The magnetization curve of the spin-(3/2, ½, ½) Heisenberg branched chain

Each cell n ∈ ℤ has spins aₙ, bₙ and cₙ of lengths 3/2, ½ and ½ (ħ = 1), and

H = H₀ − h Sᶻ_total, with H₀ = Σₙ [aₙ·cₙ + cₙ·aₙ₊₁ + 0.25 aₙ·bₙ].

Bound M, the ground state's Sᶻ per cell, for h ≥ 0.

Bounds on energies, M and h are rounded outwards (lower ones down, upper ones up). Widths come from the printed bounds.

Let e(h) be the ground-state energy per cell. At h = 2.8, the translates of

K = a₂·c₂ + c₁·a₂ + 0.25 a₂·b₂ − 2.8 aᶻ₂ − 2.8 bᶻ₂ − 1.4 cᶻ₁ − 1.4 cᶻ₂

add up to H. The lowest sectors of K begin at −3.632 for total Sᶻ = 0 (8 states), −6.0483 for 1 (7), −6.041 for 2 (4) and −5.3125 for 3 (1). So e(2.8) ≥ −6.049.

Below, L ≤ e comes in the same way from clusters of up to nine spins, with optimized weights. These are separate certificates, which are not printed, and L(2.8) = −6.015 improves on the bound from K. A matrix-product state with ⟨H₀⟩ ≤ ε and magnetization m (both rounded safely) gives e ≤ U = ε − hm, rounded up. Reversing all spins shows that M ≥ 0 for h > 0. A ground state at h is a trial state at h′, so (h′ − h)M ≤ U(h) − L(h′), and the best h′ on each side gives the last column. A cluster certificate proves M = 2.5 for h > 4.036.

h | ε | m | U | L | proved M
0 | −2.2148 | 0.0588 | −2.2148 | −2.242 | within ±0.63
0.4 | −2.0681 | 0.9247 | −2.4379 | −2.465 | 0.48 to 1.43
0.8 | −1.8007 | 1.5 | −3.0007 | −3.0086 | 1.33 to 1.51
1.2 | −1.8007 | 1.5 | −3.6007 | −3.6073 | 1.480 to 1.506
1.6 | −1.8007 | 1.5 | −4.2007 | −4.2069 | 1.490 to 1.509
2 | −1.8007 | 1.5 | −4.8007 | −4.8069 | 1.493 to 1.518
2.4 | −1.8007 | 1.5 | −5.4007 | −5.4077 | 1.495 to 1.536
2.8 | −1.8007 | 1.5 | −6.0007 | −6.015 | 1.49 to 1.79
3.2 | −0.8369 | 1.8249 | −6.6765 | −6.715 | 1.65 to 1.99
3.6 | −0.1268 | 2.0336 | −7.4477 | −7.469 | 1.83 to 2.20
4 | 1.1502 | 2.3664 | −8.3154 | −8.3243 | 2.11 to 2.493
4.4 | 1.6875 | 2.5 | −9.3125 | −9.3125 | 2.5

The trial energy −1.8007 − 1.5h exceeds L(0.8) by at most 0.0079 and L(2.8) by at most 0.0143, so 1.5 − 0.0079/(h − 0.8) ≤ M ≤ 1.5 + 0.0143/(2.8 − h) in between. For 1.3 ≤ h ≤ 2.3, this keeps M within 1.484 to 1.529, where 3/2 is 3/5 of saturation. The trial state at h = 0.8 has, averaged over n, ⟨aᶻₙ⟩ = 1.344, ⟨bᶻₙ⟩ = 0.499, ⟨cᶻₙ⟩ = −0.344, ⟨aₙ·cₙ⟩ = −0.982, ⟨cₙ·aₙ₊₁⟩ = −0.982 and ⟨aₙ·bₙ⟩ = 0.651.

At h = 2, the rows 0.8 and 2.8 give (−3.0086 + 4.8007)/1.2 ≤ M ≤ (−4.8007 + 6.015)/0.8. That interval depends on the cluster (a run of sites in the order a₁, b₁, c₁, a₂, …) as follows.

best of up to three clusters of each length, by the sum of both L | L(0.8) | L(2.8) | M(2) | width, as a part of saturation | time
a₁…a₂ | −3.089 | −6.326 | 1.42 to 1.91 | 20% | 0.03 s
c₁…a₃ | −3.044 | −6.043 | 1.463 to 1.553 | 3.6% | 0.07 s
a₁…c₂ | −3.042 | −6.043 | 1.465 to 1.553 | 3.5% | 0.1 s
c₁…c₃ | −3.023 | −6.017 | 1.481 to 1.521 | 1.6% | 0.2 s
c₁…a₄ | −3.0087 | −6.015 | 1.493 to 1.518 | 1.0% | 0.8 s
first table (up to 9 spins) | −3.0086 | −6.015 | 1.493 to 1.518 | 1.0% | 2 s

The rounded table can't prove an exactly flat plateau, but it limits how wide one can be. A state of magnetization M has ⟨H₀⟩ ≥ L + hM for every row of the first table. To be a ground state it must lie at or below every trial energy, which is possible only between the fields listed here for chosen values of M.

M | ⟨H₀⟩ ≥ | lowest h | highest h
1/2 | −2.242 | 0 | (−2.0681 + 2.242)/(0.9247 − 0.5) ≤ 0.41
3/2 | −1.8069 | (−1.8069 + 2.0681)/(1.5 − 0.9247) ≥ 0.45 | (−0.8369 + 1.8069)/(1.8249 − 1.5) ≤ 2.99